Local energies of the spin-(½, 1) Ising chain with a field along x and a field along z

Each cell n ∈ ℤ has spins aₙ and bₙ of lengths ½ and 1 (ħ = 1), and

H = Σₙ [aᶻₙbᶻₙ + bᶻₙaᶻₙ₊₁ − aˣₙ − bˣₙ − 0.75 (aᶻₙ + bᶻₙ)].

Bound the ground-state energy per cell, e, by Barta's inequality with Jastrow functions.

Bounds are rounded outwards (lower ones down, upper ones and ⟨H⟩ up), but a fraction's decimal after ≈ is rounded to the nearest. Gaps come from the printed bounds.

No off-diagonal element in the z basis is positive. The ground state is then nonnegative, so for any ψ > 0, e is an average of the local energy Hψ/ψ per cell over configurations, and at least its minimum. For spins of length s and z component m, put ψ = φ Π √binomial(2s, s + m). A step from m to m ± 1 then contributes s ∓ m in place of a square root. A pattern lists the sites in the order a₁, b₁, a₂, … and repeats. In patterns, +, 0 and − are m = 1, 0 and −1.

For φ = 1 the local energy is −1.625 on ↑+, −1.875 on ↑0, −2.125 on ↑−, −2.875 on ↓+ and −2.25 on ↑+↓+, and a search of all patterns finds nothing lower than −2.875.

For φ = Πₙ u^(aᶻₙ) v^(bᶻₙ) w^((bᶻₙ)²), lowering aᶻₙ multiplies φ by u⁻¹; lowering bᶻₙ, by v⁻¹ w^(−2bᶻₙ + 1) (with the values before the move).

pattern | local energy | at u = 5/6, v = 7/5, w = 5/4
↑+ | −0.125 − 0.5u⁻¹ − v⁻¹w⁻¹ | −1.2964
↑0 | −0.375 − 0.5(u⁻¹ + v⁻¹w + vw) | −2.2964
↑− | −0.625 − 0.5u⁻¹ − vw⁻¹ | −2.3450
↓+ | −1.375 − v⁻¹w⁻¹ − 0.5u | −2.3631
↑0↑− | −0.5 − 0.5(u⁻¹ + vw⁻¹) − 0.25(v⁻¹w + vw) | −2.3207

Each piece of the local energy depends on at most two consecutive spins, so a configuration is a path through overlapping words, and the lowest is a cycle. The table shows a few, including the lowest from a search of them all, the pattern ↓+, so e ≥ −397/168 ≈ −2.3631.

For φ = Πₙ u^(aᶻₙ) v^(bᶻₙ) w^(2 (aᶻₙbᶻₙ + bᶻₙaᶻₙ₊₁)) t^((bᶻₙ)²), lowering aᶻₙ multiplies φ by u⁻¹ w^(−2bᶻₙ₋₁ − 2bᶻₙ); lowering bᶻₙ, by v⁻¹ w^(−2aᶻₙ − 2aᶻₙ₊₁) t^(−2bᶻₙ + 1).

pattern | local energy | at u = 10/9, v = 13/7, w = 13/16, t = 12/11
↑+ | −0.125 − 0.5u⁻¹w⁻⁴ − v⁻¹w⁻²t⁻¹ | −1.9053
↑0 | −0.375 − 0.5(u⁻¹ + v⁻¹w⁻²t + vw²t) | −1.9386
↑− | −0.625 − 0.5u⁻¹w⁴ − vw²t⁻¹ | −1.9450
↓+ | −1.375 − v⁻¹w²t⁻¹ − 0.5uw⁴ | −1.9430
↓0 | 0.375 − 0.5(v⁻¹w²t + vw⁻²t + u) | −1.9089

With words of three spins, the search finds no cycle below the pattern ↑−, so e ≥ −1.9450.

A matrix-product state of bond dimension 16 gives e ≤ −1.88195. Each row below optimizes one factor for every product of z components of its type. Distances count places in the order above. The factors printed above were simplified, so a row of the same type can do better. A gap is the distance to −1.88195 as a fraction of |e| ≈ 1.88195.

products | factors | e ≥ | gap | some lowest patterns | ⟨H⟩ in ψ | time
one site | 3 | −2.338 | 24% | ↑0, ↑−, ↓+ | −1.709 | 0.01 s
pairs, distance ≤ 1 | 5 | −1.933 | 2.7% | ↑+, ↑0, ↑− | −1.8737 | 0.02 s
pairs, distance ≤ 2 | 7 | −1.907 | 1.3% | ↑+, ↑0, ↓+ | −1.8784 | 0.02 s
pairs, distance ≤ 3 | 9 | −1.903 | 1.1% | ↑0, ↓+, ↑+↑− | −1.8787 | 0.03 s
pairs, distance ≤ 4 | 11 | −1.902 | 1.1% | ↑0, ↓+, ↑+↓+ | −1.8790 | 0.1 s
pairs, distance ≤ 5 | 13 | −1.902 | 1.1% | ↓+, ↑0↑−, ↑+↓+↑− | not computed | 0.8 s
degree ≤ 4, distance ≤ 1 | 7 | −1.933 | 2.7% | ↑+, ↑0, ↑− | −1.8743 | 0.03 s
degree ≤ 4, distance ≤ 2 | 17 | −1.8911 | 0.49% | ↑0, ↑−, ↓+ | −1.88146 | 0.1 s

So local energies and that state give −1.8911 ≤ e ≤ −1.88195. The lower bound comes from the optimized factors of the row “degree ≤ 4, distance ≤ 2”, by a separate certificate that is not printed. For comparison, locally translation-invariant density matrices on five spins give e ≥ −1.88264 (0.09 s), a gap of 0.00069, which is 13 times narrower than the 0.00915 of local energies. Altogether, with those density matrices, −1.88264 ≤ e ≤ −1.88195.